A three-state model of the C3–C4 π bond order in 2-azabutadiene, bounded by hand

2-Azabutadiene, C₃H₅N, is the planar all-trans zigzag CH₂–N–CH–CH₂, numbered 1 to 4 in that order. Its chain bonds lie in the yz plane at ±30° to +y, with the even atoms towards +z, and all its angles are 120°. It has C1–N2 = 1.27, N2–C3 = 1.39, C3–C4 = 1.34 and C–H = 1.09 Å. Take the Coulomb Hamiltonian Ĥ of 4 π electrons (26 more are frozen) in 4 orbitals: π₁² π₂² of Hartree–Fock (RHF) in cc-pVDZ, and the 2 virtual π combinations closest to the STO-3G space. A is the C3–C4 π bond order, ½(u†v + v†u) summed over spin, for their atomic p_x orbitals u and v. Atomic orbitals are the valence STO-3G functions, projected on the active orbitals and Löwdin-orthogonalized.

Keep only the RHF determinant Φ and the normalized parts π₂² → π₃² of ĤΦ and π₁ → π₃ of AΦ. In that order, rounding defines a finite model. With rows separated by semicolons, the energy above Φ's, in 0.01 Eh, is
H = [0, 8, 0; 8, 65, −6; 0, −6, 50],
and A = 0.9467 + 0.01B, with
B = [0, 0, 11; 0, −107, 0; 11, 0, −32].
Enclose ⟨B⟩ in the lowest eigenvector ψ of H, whose eigenvalue is E₀. Bounds are rounded outwards.

The bounds on s² and 2sΔ, and the second proof's energy U, are rounded up before they are used. Widths and the percentage come from the printed numbers.

Without its first row and column, H has Gershgorin discs that start at 65 − 6 = 59 and 50 − 6 = 44. By interlacing, its second eigenvalue is at least β = 44. The discs of B give −107 ≤ B ≤ 11. A trial vector with mean energy U and variance σ² is within an angle of ψ whose sine s obeys s² ≤ σ²/(σ² + (β − U)²). If B has mean b and variance Δ² in it, splitting ψ along and across it gives b − 2sΔ − s²(b + 107) ≤ ⟨B⟩ ≤ b + 2sΔ + s²(11 − b).

Φ itself has U = b = 0, σ² = 8² = 64 and Δ² = 11² = 121. So s² ≤ 64/(64 + 44²) ≈ 0.0320, 2sΔ ≤ 3.94, and ⟨B⟩ lies in [−8, 5].

First-order perturbation theory gives (1, −8/65, 0/50), and 20 times that rounds to v = (20, −2, 0). Then v·v = 404, Hv = (−16, 30, 12) and Bv = (0, 214, 220), so U = −380/404 ≈ −0.94059, σ² = 1300/404 − U² ≈ 2.3331, b = −428/404 ≈ −1.059 and Δ² = 94196/404 − b² ≈ 232.0. So s² ≤ 2.3331/(2.3331 + 44.941²) ≈ 0.00116, 2sΔ ≤ 1.04, and ⟨B⟩ lies in [−2.3, 0.0].

Correcting each entry but the first by its residual over H_ii − U gives (20, −2 − 28.1/65.9, −12/50.9), and 5 times that rounds to v = (100, −12, −1). Then v·v = 10145, Hv = (−96, 26, 22) and Bv = (−11, 1284, 1132), so U = −9934/10145 ≈ −0.9792016, σ² = 10376/10145 − U² ≈ 0.063934, b = −17640/10145 ≈ −1.739 and Δ² = 2930201/10145 − b² ≈ 285.8. So s² ≤ 0.063934/(0.063934 + 44.979²) ≈ 3.17×10⁻⁵, 2sΔ ≤ 0.191, and ⟨B⟩ lies in [−1.94, −1.54].

Correcting each entry but the first by its residual over H_ii − U gives (100, −12 − 14.2/66, −1 − 21/51), and 5 times that rounds to v = (500, −61, −7). Then v·v = 253770, Hv = (−488, 77, 16) and Bv = (−77, 6527, 5724), so U = −248809/253770 ≈ −0.98045080, σ² = 244329/253770 − U² ≈ 0.0015132, b = −476715/253770 ≈ −1.879 and Δ² = 75371834/253770 − b² ≈ 293.5. So s² ≤ 0.0015132/(0.0015132 + 44.98²) ≈ 7.48×10⁻⁷, 2sΔ ≤ 0.0297, and ⟨B⟩ lies in [−1.909, −1.848].

A second proof needs no gap. If H + λB − L is positive, its mean in ψ gives λ⟨B⟩ ≥ L − E₀ ≥ L − U, with U = −0.98045 from the last v. Each L is just under the lowest eigenvalue of H + λB, found numerically, at the best of 12 round λ of each sign. For λ = 0.002 and L = −0.98431 that matrix is [0.98431, 8, 0.022; 8, 65.77031, −6; 0.022, −6, 50.92031]. Eliminating from the last row up, exactly but shown rounded, leaves [0.9843, 8.002592; 8.002592, 65.063323], and finally 0.9843 − 8.002592²/65.063323 ≈ 6×10⁻⁶. All pivots are positive, so ⟨B⟩ ≥ (−0.98431 + 0.98045)/0.002 = −1.93.

For λ = −0.002 and L = −0.9767 that matrix is [0.9767, 8, −0.022; 8, 66.1907, −6; −0.022, −6, 51.0407]. Eliminating from the last row up, exactly but shown rounded, leaves [0.976691, 7.997414; 7.997414, 65.485381], and finally 0.976691 − 7.997414²/65.485381 ≈ 5×10⁻⁶. All pivots are positive, so ⟨B⟩ ≤ (−0.9767 + 0.98045)/(−0.002) = −1.875.

The second proof's interval is 1.1 times narrower than the first proof's best. Together they put ⟨B⟩ in [−1.909, −1.875], and this model's ⟨A⟩ in [0.92761, 0.92795]. Diagonalization (uncertified) gives E₀ = −0.98048, a second eigenvalue of 48.0 against β = 44, and ⟨B⟩ = −1.902, of whose size the width is 1.8%. With all ¹A′ states of these orbitals, ⟨A⟩ would be 0.882; the bounds cover neither the truncation nor the rounding.